Temple and Schur bounds for Cr₂Ni as a triangle

Sites 1, 3 are Cr³⁺ (s = 3/2); site 2 is Ni²⁺ (s = 1). H = Σ J Sᵢ·Sⱼ over 3 bonds (model values, cm⁻¹):
J = 16 on 1–3
J = 10 on 2–3
J = 9 on 1–2
Bound E(S), the lowest energy of total spin S, and find the ground state's spin.

Bounds are rounded outwards (lower ones down, upper ones up), and the terms of Schur's sum are rounded up. Errors and differences come from the printed numbers.

With S(…) summing spins, H is H₀ = 16 S₁·S₃ + 9 S(1,3)·S₂ plus V = S₂·S₃. If S(1,3) has spin a, H₀ has Kambe's levels ε = 3.5 a(a+1) + 4.5 S(S+1) − 69. Also S₂·S₃ ≥ −1×(3/2 + 1) = −2.5.

By Weyl, a sector's nth level is at least its nth ε − 2.5; ρ is this bound for n = 2. Its first Kambe state has ⟨H⟩ = η ≥ E, where each bond of V adds J × projection factors × the dot product of the groups it joins. V's squared elements w to other states follow from 6j symbols, and only nonzero ones are listed. Temple gives E ≥ η − Σw/(ρ − η) if η < ρ. The Schur complement gives E ≥ L if L < ρ and Σ w/(ε − 2.5 − L) ≤ η − L.

S = 1, 3 multiplets: a = 0 at ε = −60, 1 at −53, 2 at −39.
  η = −60 + 0 = −60, and ρ = −55.5.
  To a = 1 at −53: w = 5/2 = 2.5
  Temple: E ≥ −60 − 2.5/4.5 ≥ −60.556.
  Schur: L = −60.501 works, as 2.5/5.001 ≤ 0.49991 ≤ 0.501.

S = 0, 1 multiplet: a = 1 at ε = −62.
  η = −62 + 1×(1/2)×(−2) = −63, which is E.

Diagonalization certifies −60.36677 ≤ E(1) ≤ −60.36676. Errors from that upper end, relative to η − E ≈ −60 + 60.36676 = 0.36676, with Schur and Ritz keeping the lowest Kambe states exactly:
  Weyl: ≥ −62.5 (582%)
  Temple: ≥ −60.556 (52%)
  1 state: ≥ −60.501 (37%), ≤ −60 (100%)
  2 states: ≥ −60.36690 (0.038%), ≤ −60.3642 (0.70%)
Second-order perturbation theory, −60 − 2.5/7 ≈ −60.3571, is too high by 2.6% of η − E.

For other spins Weyl gives E(2) ≥ −37.5 from a = 1, E(3) ≥ 3.5 from a = 2, E(4) ≥ 60.5 from a = 3. So S = 0 is lowest, by between −60.36677 + 63 = 2.63323 and −60.36676 + 63 = 2.63324 cm⁻¹.